# Squares that vanish on the high-spin state: the two half-filled orbitals of NiCl⁺ with its Ni–Cl bond stretched to 2.35 Å, taken as a triplet

NiCl⁺, with its Ni–Cl bond stretched from 2.02 to 2.35 Å. It lies along z. We keep 2 electrons in 2 localized ROHF/def2-TZVP orbitals of the triplet, and freeze the other 42. Half filled in the mean field: 1 = dyz(Ni), 2 = dxz(Ni).

H = Σ h_pq E_pq + ½ Σ (pq|rs) (E_pq E_rs − δ_qr E_ps), where E_pq = a†_p↑ a_q↑ + a†_p↓ a_q↓. It is defined by these rounded integrals, in millihartree, with h_pq = h_qp and (pq|rs) = (qp|rs) = (rs|pq). Any others are zero.
h11 = −2064, h22 = −2064
(11|11) = 1043, (11|22) = 962, (22|22) = 1043
(12|12) = 41

Proved bounds are rounded outwards. Means, estimates and other approximate numbers below are rounded one at a time, so a list of them can miss its exact total in the last digit, and one that shows as zero may just be small.

The determinant |↑↑⟩, with every spin up, is the only one with its spin, so it is an exact eigenstate. Its energy is E₀ = −2064 − 2064 + 962 − 41 = −3207. Is it the lowest state of 2 electrons, and by how much? The aim is to decide that by writing H − E₀ as a sum of squares |A|² = A†A with nothing left over.

Diagonalizing in floating point finds no lower state, so try to prove that there is none.

## Which squares can appear

The squares must add up to zero in this state, so each A must annihilate it. Write E12 for E_pq with p = 1 and q = 2, n1 = E11 and T12 = E12 + E21. The state has no singlet pair to remove and no room to add one, so P_pp = a_p↓ a_p↑ and P_pq = a_q↓ a_p↑ + a_p↓ a_q↑ annihilate it, and so do their adjoints. No electron can move either, so E_pq − δ_pq annihilates it too. Operators that remove a triplet pair don't, so the repulsion of triplet pairs has to be disposed of in some other way. Between the pairs pq and rs it is (pr|qs) − (ps|qr), with the lower triangle
12: 921

## Cancelling the triplet repulsion

Each electron has one partner, so for any symmetric matrix λ we may subtract λ(1) + λ(2) from the repulsion of every pair if we add λ to h. With one triplet pair, half its repulsion on the diagonal of λ cancels it:
λ11 = 460.5, λ22 = 460.5

What remains is H − E₀ = Σ M_xy P_x†P_y + f. Between the pairs pq and rs, M is half of (pr|qs) + (ps|qr) for the shifted repulsion:
P11: 122
P22: 41, 122
P12: 0, 0, 41
The one-electron part f vanishes in the high-spin state. With its highest level taken as zero, it is
f = 0

## The margin

Let N_s = Σ |P_pp|² + ½ Σ_{p<q} |P_pq|² count the singlet pairs. It equals (2 − S(S + 1))/2 for total spin S, and so does the same sum for the adjoints. Call the margin of a matrix the largest γ for which its quadratic form is still a sum of squares after subtracting γ N_s. It is the lowest eigenvalue between normalized pairs, which we round down and check exactly. M has the margin 81.

## Result

So it is proved that the multiplet with S = 1 is the only ground state of this Hamiltonian, as Hund's first rule would suggest, with the energy −3207 exactly, and that every other spin lies above it by at least the amount in the table. Only these orbitals take part, and they were optimized for one spin, so this doesn't settle the molecule's own spin.
The last column comes from diagonalizing in floating point, and isn't part of the proof.

| S | N_s | lower bound on its energy minus E₀ | computed |
| --- | --- | --- | --- |
| 0 | 1 | 81 | 81.0 |

# The same method for the three half-filled orbitals of BeAs at 1.72 Å, taken as a quartet

BeAs, with its nuclei 1.72 Å apart along z. We keep 3 electrons in 3 localized ROHF/def2-SVP orbitals of the quartet, and freeze the other 34. Half filled in the mean field: 1 = πx(Be–As), 2 = πy(Be–As), 3 = sp(Be).

H = Σ h_pq E_pq + ½ Σ (pq|rs) (E_pq E_rs − δ_qr E_ps), where E_pq = a†_p↑ a_q↑ + a†_p↓ a_q↓. It is defined by these rounded integrals, in millihartree, with h_pq = h_qp and (pq|rs) = (qp|rs) = (rs|pq). Any others are zero.
h11 = −916, h22 = −916, h33 = −724
(11|11) = 370, (11|22) = 330, (11|33) = 220, (22|22) = 370, (22|33) = 220, (33|33) = 389
(12|12) = 20, (13|13) = 6, (23|23) = 6

The determinant |↑↑↑⟩, with every spin up, is the only one with its spin, so it is an exact eigenstate. Its energy is E₀ = −916 − 916 − 724 + 330 + 220 + 220 − 20 − 6 − 6 = −1818. Is it the lowest state of 3 electrons, and by how much? The aim is to decide that by writing H − E₀ as a sum of squares |A|² = A†A with nothing left over.

Diagonalizing in floating point finds no lower state, so try to prove that there is none.

## Which squares can appear

The state has no singlet pair to remove and no room to add one, so P_pp = a_p↓ a_p↑ and P_pq = a_q↓ a_p↑ + a_p↓ a_q↑ annihilate it, and so do their adjoints. Operators that remove a triplet pair don't, so the repulsion of triplet pairs has to be disposed of in some other way. Between the pairs pq and rs it is (pr|qs) − (ps|qr), with the lower triangle
12: 310
13: 0, 214
23: 0, 0, 214

## Cancelling the triplet repulsion

Each electron has two partners, so for any symmetric matrix λ we may subtract λ(1) + λ(2) from the repulsion of every pair if we add 2 λ to h. With three orbitals, λ has just as many elements as the triplet matrix, and cancels it exactly. The diagonal needs λ_pp + λ_qq = (pp|qq) − (pq|pq), and the rest λ_pq = (pq|rr) − (pr|rq), where r is the third orbital:
λ11 = 155, λ22 = 155, λ33 = 59

What remains is H − E₀ = Σ M_xy P_x†P_y + f. Between the pairs pq and rs, M is half of (pr|qs) + (ps|qr) for the shifted repulsion:
P11: 60
P22: 20, 60
P33: 6, 6, 271
P12: 0, 0, 0, 20
P13: 0, 0, 0, 0, 6
P23: 0, 0, 0, 0, 0, 6
The one-electron part f vanishes in the high-spin state. With its highest level taken as zero, it is
f = 0

## The margin

Let N_s = Σ |P_pp|² + ½ Σ_{p<q} |P_pq|² count the singlet pairs. It equals (3.75 − S(S + 1))/2 for total spin S, and so does the same sum for the adjoints. M has the margin 12.

## Result

So it is proved that the multiplet with S = 3/2 is the only ground state of this Hamiltonian, as Hund's first rule would suggest, with the energy −1818 exactly, and that every other spin lies above it by at least the amount in the table. Only these orbitals take part, and they were optimized for one spin, so this doesn't settle the molecule's own spin.
The last column comes from diagonalizing in floating point, and isn't part of the proof.

| S | N_s | lower bound on its energy minus E₀ | computed |
| --- | --- | --- | --- |
| 1/2 | 1.5 | 18 | 18.0 |

# The same method for the three half-filled orbitals of BeN²⁺ at 1.46 Å, taken as a quartet

BeN²⁺, with its nuclei 1.46 Å apart along z. We keep 3 electrons in 3 localized ROHF/cc-pVDZ orbitals of the quartet, and freeze the other 6. Half filled in the mean field: 1 = sp(N), 2 = px(N), 3 = py(N).

H = Σ h_pq E_pq + ½ Σ (pq|rs) (E_pq E_rs − δ_qr E_ps), where E_pq = a†_p↑ a_q↑ + a†_p↓ a_q↓. It is defined by these rounded integrals, in millihartree, with h_pq = h_qp and (pq|rs) = (qp|rs) = (rs|pq). Any others are zero.
h11 = −2580, h22 = −2472, h33 = −2472
(11|11) = 784, (11|22) = 657, (11|33) = 657, (22|22) = 719, (22|33) = 648, (33|33) = 719
(12|12) = 51, (13|13) = 51, (23|23) = 36

The determinant |↑↑↑⟩, with every spin up, is the only one with its spin, so it is an exact eigenstate. Its energy is E₀ = −2580 − 2472 − 2472 + 657 + 657 + 648 − 51 − 51 − 36 = −5700. Is it the lowest state of 3 electrons, and by how much? The aim is to decide that by writing H − E₀ as a sum of squares |A|² = A†A with nothing left over.

Diagonalizing in floating point finds no lower state, so try to prove that there is none.

## Which squares can appear

The state has no singlet pair to remove and no room to add one, so P_pp = a_p↓ a_p↑ and P_pq = a_q↓ a_p↑ + a_p↓ a_q↑ annihilate it, and so do their adjoints. Operators that remove a triplet pair don't, so the repulsion of triplet pairs has to be disposed of in some other way. Between the pairs pq and rs it is (pr|qs) − (ps|qr), with the lower triangle
12: 606
13: 0, 606
23: 0, 0, 612

## Cancelling the triplet repulsion

Each electron has two partners, so for any symmetric matrix λ we may subtract λ(1) + λ(2) from the repulsion of every pair if we add 2 λ to h. The diagonal needs λ_pp + λ_qq = (pp|qq) − (pq|pq), and the rest λ_pq = (pq|rr) − (pr|rq), where r is the third orbital:
λ11 = 300, λ22 = 306, λ33 = 306

What remains is H − E₀ = Σ M_xy P_x†P_y + f. Between the pairs pq and rs, M is half of (pr|qs) + (ps|qr) for the shifted repulsion:
P11: 184
P22: 51, 107
P33: 51, 36, 107
P12: 0, 0, 0, 51
P13: 0, 0, 0, 0, 51
P23: 0, 0, 0, 0, 0, 36
The one-electron part f vanishes in the high-spin state. With its highest level taken as zero, it is
f = 120 − 120 n1

## Paying for the one-electron part

Let N_s = Σ |P_pp|² + ½ Σ_{p<q} |P_pq|² count the singlet pairs. It equals (3.75 − S(S + 1))/2 for total spin S, and so does the same sum for the adjoints. M has the margin 71, but f favours pairing the electrons in its lowest eigenvectors, and has to be paid for first.

The squares of the adjoints supply one-electron terms. For different p, q and r,
P_pp P_pp† − P_pp† P_pp = 1 − n_p
P_pq P_pq† − P_pq† P_pq = 2 − n_p − n_q
P_pq P_pp† − P_pp† P_pq = −E_pq
P_rq P_rp† − P_rp† P_rq = −E_pq
So look for a symmetric Q with Σ Q_xy (P_y P_x† − P_x† P_y) = f, up to a multiple of the fixed number of electrons. Then what remains is Σ Q_xy P_y P_x† + Σ (M − Q)_xy P_x†P_y. The simplest solution pays for each level with its own P_pp, and for each hop with the P_pp of the lower of its two orbitals:
Q(P11, P11) = 120
Q has the margin 0 and M − Q has 21.2, so H − E₀ ≥ 21.2 N_s.

There are more unknowns than equations, so the other pairs can share the load. A numerical search for the largest total margin reaches about 64.3 (computed, not proved), and its rounded Q is
Q(P11, P11) = 116, Q(P22, P22) = 15, Q(P33, P33) = 15, Q(P12, P12) = 19, Q(P13, P13) = 19, Q(P11, P22) = 42, Q(P11, P33) = 42, Q(P22, P33) = 15
Q has the margin −0.4 and M − Q has 64, so H − E₀ ≥ 63.6 N_s.

## Result

So it is proved that the multiplet with S = 3/2 is the only ground state of this Hamiltonian, as Hund's first rule would suggest, with the energy −5700 exactly, and that every other spin lies above it by at least the amount in the table. Only these orbitals take part, and they were optimized for one spin, so this doesn't settle the molecule's own spin.
The last column comes from diagonalizing in floating point, and isn't part of the proof.

| S | N_s | lower bound on its energy minus E₀ | computed |
| --- | --- | --- | --- |
| 1/2 | 1.5 | 95.4 | 99.1 |

# The same method for the three half-filled orbitals of BeN²⁺ at 1.90 Å, taken as a quartet

BeN²⁺, with its nuclei 1.90 Å apart along z. We keep 3 electrons in 3 localized ROHF/cc-pVDZ orbitals of the quartet, and freeze the other 6. Half filled in the mean field: 1 = sp(N), 2 = px(N), 3 = py(N).

H = Σ h_pq E_pq + ½ Σ (pq|rs) (E_pq E_rs − δ_qr E_ps), where E_pq = a†_p↑ a_q↑ + a†_p↓ a_q↓. It is defined by these rounded integrals, in millihartree, with h_pq = h_qp and (pq|rs) = (qp|rs) = (rs|pq). Any others are zero.
h11 = −2381, h22 = −2346, h33 = −2346
(11|11) = 691, (11|22) = 626, (11|33) = 626, (22|22) = 725, (22|33) = 652, (33|33) = 725
(12|12) = 46, (13|13) = 46, (23|23) = 36

The determinant |↑↑↑⟩, with every spin up, is the only one with its spin, so it is an exact eigenstate. Its energy is E₀ = −2381 − 2346 − 2346 + 626 + 626 + 652 − 46 − 46 − 36 = −5297. Is it the lowest state of 3 electrons, and by how much? The aim is to decide that by writing H − E₀ as a sum of squares |A|² = A†A with nothing left over.

Diagonalizing in floating point finds no lower state, so try to prove that there is none.

## Which squares can appear

The state has no singlet pair to remove and no room to add one, so P_pp = a_p↓ a_p↑ and P_pq = a_q↓ a_p↑ + a_p↓ a_q↑ annihilate it, and so do their adjoints. Operators that remove a triplet pair don't, so the repulsion of triplet pairs has to be disposed of in some other way. Between the pairs pq and rs it is (pr|qs) − (ps|qr), with the lower triangle
12: 580
13: 0, 580
23: 0, 0, 616

## Cancelling the triplet repulsion

Each electron has two partners, so for any symmetric matrix λ we may subtract λ(1) + λ(2) from the repulsion of every pair if we add 2 λ to h. The diagonal needs λ_pp + λ_qq = (pp|qq) − (pq|pq), and the rest λ_pq = (pq|rr) − (pr|rq), where r is the third orbital:
λ11 = 272, λ22 = 308, λ33 = 308

What remains is H − E₀ = Σ M_xy P_x†P_y + f. Between the pairs pq and rs, M is half of (pr|qs) + (ps|qr) for the shifted repulsion:
P11: 147
P22: 46, 109
P33: 46, 36, 109
P12: 0, 0, 0, 46
P13: 0, 0, 0, 0, 46
P23: 0, 0, 0, 0, 0, 36
The one-electron part f vanishes in the high-spin state. With its highest level taken as zero, it is
f = 107 − 107 n1

## Paying for the one-electron part

Let N_s = Σ |P_pp|² + ½ Σ_{p<q} |P_pq|² count the singlet pairs. It equals (3.75 − S(S + 1))/2 for total spin S, and so does the same sum for the adjoints. M has the margin 72, but f favours pairing the electrons in its lowest eigenvectors, and has to be paid for first.

The simplest solution pays for each level with its own P_pp, and for each hop with the P_pp of the lower of its two orbitals:
Q(P11, P11) = 107
Q has the margin 0 and M − Q has 8.9, so H − E₀ ≥ 8.9 N_s.

A numerical search for the largest total margin reaches about 46.8 (computed, not proved), and its rounded Q is
Q(P11, P11) = 96, Q(P22, P22) = 12, Q(P33, P33) = 12, Q(P12, P12) = 23, Q(P13, P13) = 23, Q(P11, P22) = 33, Q(P11, P33) = 33, Q(P22, P33) = 11
Q has the margin 0 and M − Q has 46, so H − E₀ ≥ 46 N_s.

## Result

So it is proved that the multiplet with S = 3/2 is the only ground state of this Hamiltonian, as Hund's first rule would suggest, with the energy −5297 exactly, and that every other spin lies above it by at least the amount in the table. Only these orbitals take part, and they were optimized for one spin, so this doesn't settle the molecule's own spin.
The last column comes from diagonalizing in floating point, and isn't part of the proof.

| S | N_s | lower bound on its energy minus E₀ | computed |
| --- | --- | --- | --- |
| 1/2 | 1.5 | 69 | 74.1 |

# The same method for the three half-filled orbitals of BeN²⁺ at 3.75 Å, taken as a quartet

BeN²⁺, with its nuclei 3.75 Å apart along z. We keep 3 electrons in 3 localized ROHF/cc-pVDZ orbitals of the quartet, and freeze the other 6. Half filled in the mean field: 1 = σ(Be–N), 2 = px(N), 3 = py(N).

H = Σ h_pq E_pq + ½ Σ (pq|rs) (E_pq E_rs − δ_qr E_ps), where E_pq = a†_p↑ a_q↑ + a†_p↓ a_q↓. It is defined by these rounded integrals, in millihartree, with h_pq = h_qp and (pq|rs) = (qp|rs) = (rs|pq). Any others are zero.
h11 = −1925, h22 = −2051, h33 = −2051
(11|11) = 567, (11|22) = 572, (11|33) = 572, (22|22) = 721, (22|33) = 648, (33|33) = 721
(12|12) = 32, (13|13) = 32, (23|23) = 37

The determinant |↑↑↑⟩, with every spin up, is the only one with its spin, so it is an exact eigenstate. Its energy is E₀ = −1925 − 2051 − 2051 + 572 + 572 + 648 − 32 − 32 − 37 = −4336. Is it the lowest state of 3 electrons, and by how much? The aim is to decide that by writing H − E₀ as a sum of squares |A|² = A†A with nothing left over.

Diagonalizing in floating point finds no lower state, so try to prove that there is none.

## Which squares can appear

The state has no singlet pair to remove and no room to add one, so P_pp = a_p↓ a_p↑ and P_pq = a_q↓ a_p↑ + a_p↓ a_q↑ annihilate it, and so do their adjoints. Operators that remove a triplet pair don't, so the repulsion of triplet pairs has to be disposed of in some other way. Between the pairs pq and rs it is (pr|qs) − (ps|qr), with the lower triangle
12: 540
13: 0, 540
23: 0, 0, 611

## Cancelling the triplet repulsion

Each electron has two partners, so for any symmetric matrix λ we may subtract λ(1) + λ(2) from the repulsion of every pair if we add 2 λ to h. The diagonal needs λ_pp + λ_qq = (pp|qq) − (pq|pq), and the rest λ_pq = (pq|rr) − (pr|rq), where r is the third orbital:
λ11 = 234.5, λ22 = 305.5, λ33 = 305.5

What remains is H − E₀ = Σ M_xy P_x†P_y + f. Between the pairs pq and rs, M is half of (pr|qs) + (ps|qr) for the shifted repulsion:
P11: 98
P22: 32, 110
P33: 32, 37, 110
P12: 0, 0, 0, 32
P13: 0, 0, 0, 0, 32
P23: 0, 0, 0, 0, 0, 37
The one-electron part f vanishes in the high-spin state. With its highest level taken as zero, it is
f = 16 − 16 n1

## Paying for the one-electron part

Let N_s = Σ |P_pp|² + ½ Σ_{p<q} |P_pq|² count the singlet pairs. It equals (3.75 − S(S + 1))/2 for total spin S, and so does the same sum for the adjoints. M has the margin 64, but f favours pairing the electrons in its lowest eigenvectors, and has to be paid for first.

The simplest solution pays for each level with its own P_pp, and for each hop with the P_pp of the lower of its two orbitals:
Q(P11, P11) = 16
Q has the margin 0 and M − Q has 58.7, so H − E₀ ≥ 58.7 N_s.

A numerical search for the largest total margin reaches about 64.0 (computed, not proved), and its rounded Q is
Q(P11, P11) = 21, Q(P22, P22) = 5, Q(P33, P33) = 5, Q(P11, P22) = 10, Q(P11, P33) = 10, Q(P22, P33) = 5
Q has the margin 0 and M − Q has 63.7, so H − E₀ ≥ 63.7 N_s.

## Result

So it is proved that the multiplet with S = 3/2 is the only ground state of this Hamiltonian, as Hund's first rule would suggest, with the energy −4336 exactly, and that every other spin lies above it by at least the amount in the table. Only these orbitals take part, and they were optimized for one spin, so this doesn't settle the molecule's own spin.
The last column comes from diagonalizing in floating point, and isn't part of the proof.

| S | N_s | lower bound on its energy minus E₀ | computed |
| --- | --- | --- | --- |
| 1/2 | 1.5 | 95.55 | 96.0 |

# The same method for the three half-filled orbitals of CoB⁻ at 2.65 Å, taken as a quartet

CoB⁻, with its nuclei 2.65 Å apart along z. We keep 3 electrons in 3 localized ROHF/def2-SVP orbitals of the quartet, and freeze the other 30. Half filled in the mean field: 1 = σ*(Co–B), 2 = dz²(Co), 3 = dxy(Co).

H = Σ h_pq E_pq + ½ Σ (pq|rs) (E_pq E_rs − δ_qr E_ps), where E_pq = a†_p↑ a_q↑ + a†_p↓ a_q↓. It is defined by these rounded integrals, in millihartree, with h_pq = h_qp and (pq|rs) = (qp|rs) = (rs|pq). Any others are zero.
h11 = −507, h22 = −1281, h33 = −1294, h12 = −59
(11|11) = 209, (11|22) = 264, (11|33) = 261, (22|22) = 902, (22|33) = 835, (33|33) = 927
(12|12) = 10, (13|13) = 2, (23|23) = 40
(11|12) = 9, (22|12) = 67, (33|12) = 58
(13|23) = 3

The determinant |↑↑↑⟩, with every spin up, is the only one with its spin, so it is an exact eigenstate. Its energy is E₀ = −507 − 1281 − 1294 + 264 + 261 + 835 − 10 − 2 − 40 = −1774. Is it the lowest state of 3 electrons, and by how much? The aim is to decide that by writing H − E₀ as a sum of squares |A|² = A†A with nothing left over.

Diagonalizing in floating point finds no lower state, so try to prove that there is none.

## Which squares can appear

The state has no singlet pair to remove and no room to add one, so P_pp = a_p↓ a_p↑ and P_pq = a_q↓ a_p↑ + a_p↓ a_q↑ annihilate it, and so do their adjoints. Operators that remove a triplet pair don't, so the repulsion of triplet pairs has to be disposed of in some other way. Between the pairs pq and rs it is (pr|qs) − (ps|qr), with the lower triangle
12: 254
13: 0, 259
23: 0, 55, 795

## Cancelling the triplet repulsion

Each electron has two partners, so for any symmetric matrix λ we may subtract λ(1) + λ(2) from the repulsion of every pair if we add 2 λ to h. The diagonal needs λ_pp + λ_qq = (pp|qq) − (pq|pq), and the rest λ_pq = (pq|rr) − (pr|rq), where r is the third orbital:
λ11 = −141, λ22 = 395, λ33 = 400, λ12 = 55

What remains is H − E₀ = Σ M_xy P_x†P_y + f. Between the pairs pq and rs, M is half of (pr|qs) + (ps|qr) for the shifted repulsion:
P11: 491
P22: 10, 112
P33: 2, 40, 127
P12: −46, 12, 3, 10
P13: 0, 0, 0, 0, 2
P23: 0, 0, 0, 0, 3, 40
The one-electron part f vanishes in the high-spin state. With its highest level taken as zero, it is
f = 301 − 298 n1 − 3 n3 + 51 T12

## Paying for the one-electron part

Let N_s = Σ |P_pp|² + ½ Σ_{p<q} |P_pq|² count the singlet pairs. It equals (3.75 − S(S + 1))/2 for total spin S, and so does the same sum for the adjoints. M has the margin 3.5, but f favours pairing the electrons in its lowest eigenvectors, and has to be paid for first.

The simplest solution pays for each level with its own P_pp, and for each hop with the P_pp of the lower of its two orbitals:
Q(P11, P11) = 298, Q(P33, P33) = 3, Q(P11, P12) = −51
Q has the margin −16.6 and M − Q has 3.5, so H − E₀ ≥ −13.1 N_s.

A numerical search for the largest total margin reaches about 2.0 (computed, not proved), and its rounded Q is
Q(P11, P11) = 316, Q(P22, P22) = 1, Q(P33, P33) = 11, Q(P12, P12) = 7, Q(P23, P23) = 17, Q(P11, P22) = 20, Q(P11, P33) = 11, Q(P11, P12) = −47, Q(P22, P33) = 1, Q(P22, P12) = −3, Q(P33, P12) = −2, Q(P13, P23) = −1
Q has the margin −0.3 and M − Q has 1.8, so H − E₀ ≥ 1.5 N_s.

## Result

So it is proved that the multiplet with S = 3/2 is the only ground state of this Hamiltonian, as Hund's first rule would suggest, with the energy −1774 exactly, and that every other spin lies above it by at least the amount in the table. Only these orbitals take part, and they were optimized for one spin, so this doesn't settle the molecule's own spin.
The last column comes from diagonalizing in floating point, and isn't part of the proof.

| S | N_s | lower bound on its energy minus E₀ | computed |
| --- | --- | --- | --- |
| 1/2 | 1.5 | 2.25 | 3.3 |